Casimir bounds for Cr₅Cu₃ as an 8-site fragment of the square lattice

Sites 1…5 are Cr³⁺ (s = 3/2); sites 6, 7, 8 are Cu²⁺ (s = 1/2). H = Σ J Sᵢ·Sⱼ over 9 bonds (model values, cm⁻¹):
J = 30 on 6–8, 7–8
J = 20 on 5–6, 5–7
J = 12 on 1–2, 2–3, 2–4
J = 6 on 3–5, 4–5
Bound E₀, the lowest of its 8192 energies, by splitting H into solvable pieces.

Bounds are rounded outwards (lower ones down, upper ones up). Gaps, the slack and its shares come from the printed numbers.

If H is a sum of pieces, E₀ is at least the sum of their lowest eigenvalues. S(A) sums the spins on the sites A, so S(A)² = Σ s(s+1) + 2Σ Sᵢ·Sⱼ. Two such spins of sizes a and b, coupled to c (written a ⊗ b → c), have S(A)·S(B) = [c(c+1) − a(a+1) − b(b+1)]/2. Images are under the 4 symmetries generated by (3 4) and (6 7).

Minimizing each bond, E₀ ≥ −3×12×(3/2)×(3/2 + 1) − 2×6×(3/2)×(3/2 + 1) − 2×20×(1/2)×(3/2 + 1) − 2×30×(1/2)×(1/2 + 1) = −275. That would need S₂·S(1,3,4) = −3×3.75 = −11.25, below its minimum −8.25.

A star is a site with some of its neighbours. A linear program shares the couplings among stars:
  6 S₅·S(3,4,6,7) ≥ −6×(3/2)×(4 + 1) = −45
  12 S₂·S(1,3,4) ≥ −12×(3/2)×(9/2 + 1) = −99
  14 S₆·S(5,8) ≥ −14×(1/2)×(2 + 1) = −21; likewise S₇·S(5,8)
  16 S₈·S(6,7) ≥ −16×(1/2)×(1 + 1) = −16
Pairs in several pieces get their full J: 14 + 6 = 20 on 5–6; 16 + 14 = 30 on 6–8 (and pairs equivalent by symmetry). So E₀ ≥ −45 − 99 − 2×21 − 16 = −202. Bicliques such as S(2,5)·S(3,4) gain nothing.

Any state's mean energy bounds E₀ from above. A collinear state with 2, 5, 8 down satisfies every bond and gives −3×27 − 2×15 − 2×13.5 − 2×7.5 = −153. In a coupled state Sᵢ acts as gᵢS(A) (projection theorem), with g = 1 at first. Joining A to B adds the energy K times the product S(A)·S(B), where K = Σ J gᵢgⱼ over the bonds between them:
  Align S(1,3,4) to 9/2: g = 1/3.
  Align S(5,8) to 2: g = 1/4 for s = 1/2 and 3/4 for s = 3/2.
  Align S(6,7) to 1: g = 1/2.
  S(5,8) with S(6,7), 2 ⊗ 1 → 1: product (2 − 6 − 2)/2 = −3, K = 2×20×(1/2)×(3/4) + 2×30×(1/4)×(1/2) = 22.5, energy −67.5; g scales by (6 − 3)/2 = 3/2 and −1/2.
  S(1,3,4) with S₂, 9/2 ⊗ 3/2 → 3: product (12 − 24.75 − 3.75)/2 = −8.25, K = 3×12×(1/3) = 12, energy −99; g scales by (24.75 − 8.25)/12 = 11/8 and −3/8.
  S(1,2,3,4) with S(5,6,7,8), 3 ⊗ 1 → 2: product (6 − 12 − 2)/2 = −4, K = 2×6×(11/24)×(9/8) = 6.1875, energy −24.75.
So E₀ ≤ −67.5 − 99 − 24.75 = −191.25, with S = 2.

method | certified E₀ | relative gap to −195.77
9 bonds | ≥ −275.00 | 40%
+ 20 stars | ≥ −202.00 | 3.2%
+ 2 bicliques | ≥ −202.00 | 3.2%
+ mixtures of S(A)², S(B)², S(A)·S(B) (0.1 s) | ≥ −202.00 | 3.2%
SDP, ⟨O†O⟩ ≥ 0 for O linear in the spins (17 moments, <0.1 s) | ≥ −292.09 | 49%
SDP, O quadratic (163 moments, <0.1 s) | ≥ −195.97 | 0.10%
collinear | ≤ −153.00 | 22%
coupled | ≤ −191.25 | 2.3%
diagonalization (blocks ≤ 260, <0.1 s) | −195.78 to −195.77 | 0

Uncertified ⟨Sᵢ·Sⱼ⟩, averaged over images, in the ground state (coupled state in brackets): −2.77 (−2.75) on 1–2, −2.71 (−2.75) on 2–3, −2.54 (−2.06) on 3–5, −0.99 (−1.13) on 5–6, −0.45 (−0.38) on 6–8. The last split's slack, −195.77 + 202 = 6.23, divides among its pieces by how far their means in that state (from unrounded correlations) exceed their minima:
piece | mean | minimum | share with images
6 S₅·S(3,4,6,7) | −42.35 | −45 | 43%
14 S₆·S(5,8) | −20.26 | −21 | 24%
16 S₈·S(6,7) | −14.53 | −16 | 24%
12 S₂·S(1,3,4) | −98.36 | −99 | 10%
Rounding makes the shares total 101%.

Diagonalization finds S = 2 for the ground state. It puts other total spins, led by 3, above −179.64, so at least 16.13 cm⁻¹ higher.